Inner projections for two electrons on a 3-sphere

Two electrons on the surface of a 3-sphere in ℝ⁴ have H = −½(∇₁² + ∇₂²) + V, with V = 5/r along the chord r, for unit radius. For a radius of 5 bohr the energy is E/25 hartree. E is the third level of symmetry ³Pᵉ, whose states are functions of r times x₁y₂ − x₂y₁.

Bounds are rounded outwards (lower ones down, upper ones up). Gaps come from the printed numbers.

Write the state as f(r) times the free state with orbital momenta 1 and 1. On f, H = 3 + K + V, and means ⟨…⟩ have the weight r⁴(4 − r²)^(3/2) on [0, 2]. Here Krᵏ = ¼k(k + 8) rᵏ − k(k + 3) rᵏ⁻², so Kr = −4/r + (9/4)r, Kr² = −10 + 5r² and Kr³ = −18r + (33/4)r³. Its levels are 0, 5, 12, 21, 32, … ⟨Krᵏ⟩ = 0 and ⟨r⟩ = μ = (4096/945)/π ≈ 1.379680 give ⟨r⁻¹⟩ = (9/16)μ, ⟨r²⟩ = 2, ⟨r³⟩ = (24/11)μ, ⟨r⁴⟩ = 14/3, ⟨r⁵⟩ = (768/143)μ, ⟨r⁶⟩ = 12, ⟨r⁷⟩ = (2048/143)μ, ⟨r⁸⟩ = 33 and ⟨r⁹⟩ = (98304/2431)μ.

Schwarz's inequality gives V ≥ |g⟩⟨g|/⟨g²/V⟩ for any g. Choosing g = (K − ε)f makes this weaker repulsion solvable: it lifts as many of K's levels above ε as the quadratic form G = ⟨fg⟩ + ⟨g²/V⟩ has negative directions. Try f = 1 − (6/5)r² + (3/10)r⁴, with Kf = 12 − (72/5)r² + (18/5)r⁴ and 1/V = r/5:
⟨f²⟩ = ⟨1 − (12/5)r² + (51/25)r⁴ − (18/25)r⁶ + (9/100)r⁸⟩ = 1 − 24/5 + 238/25 − 216/25 + 297/100 = 1/20
⟨rf²⟩ = ⟨r − (12/5)r³ + (51/25)r⁵ − (18/25)r⁷ + (9/100)r⁹⟩ = μ − (288/55)μ + (39168/3575)μ − (36864/3575)μ + (221184/60775)μ = (2887/60775)μ.
So G ≈ 0.0131078(ε − 12)² − 0.0500000(ε − 12), negative from 12.000 to 15.815. Hence E − 3 ≥ 15.814.

At ε = 16.38, one of three levels must be lifted:
f = 1 + 8.7243r − 14.455r² + 5.2842r³
g = −34.8972/r + 128.17 − 218.389959r + 164.4979r² − 42.960546r³
⟨fg⟩ ≈ −2.4338
⟨g²/V⟩ ≈ 2.4290.
G ≈ −0.0048 < 0, so E − 3 ≥ 16.38. Bazley's projection on 3, 4, 8, 16 and 32 of K's eigenfunctions gives 16.395, 16.668, 16.7509, 16.75683 and 16.757285.

Building f from the first n of 1, r, r², …, with Rayleigh–Ritz in the same, encloses E − 3. Gaps are relative to V's shift of this level, about 4.76.
n | lower | upper | gap | time
6 | 16.75731957 | 16.75732049 | 1.9×10⁻⁵% | 20 ms
8 | 16.75732037630 | 16.75732037632 | 4.2×10⁻¹⁰% | 30 ms
So 19.75732037630 ≤ E ≤ 19.75732037632.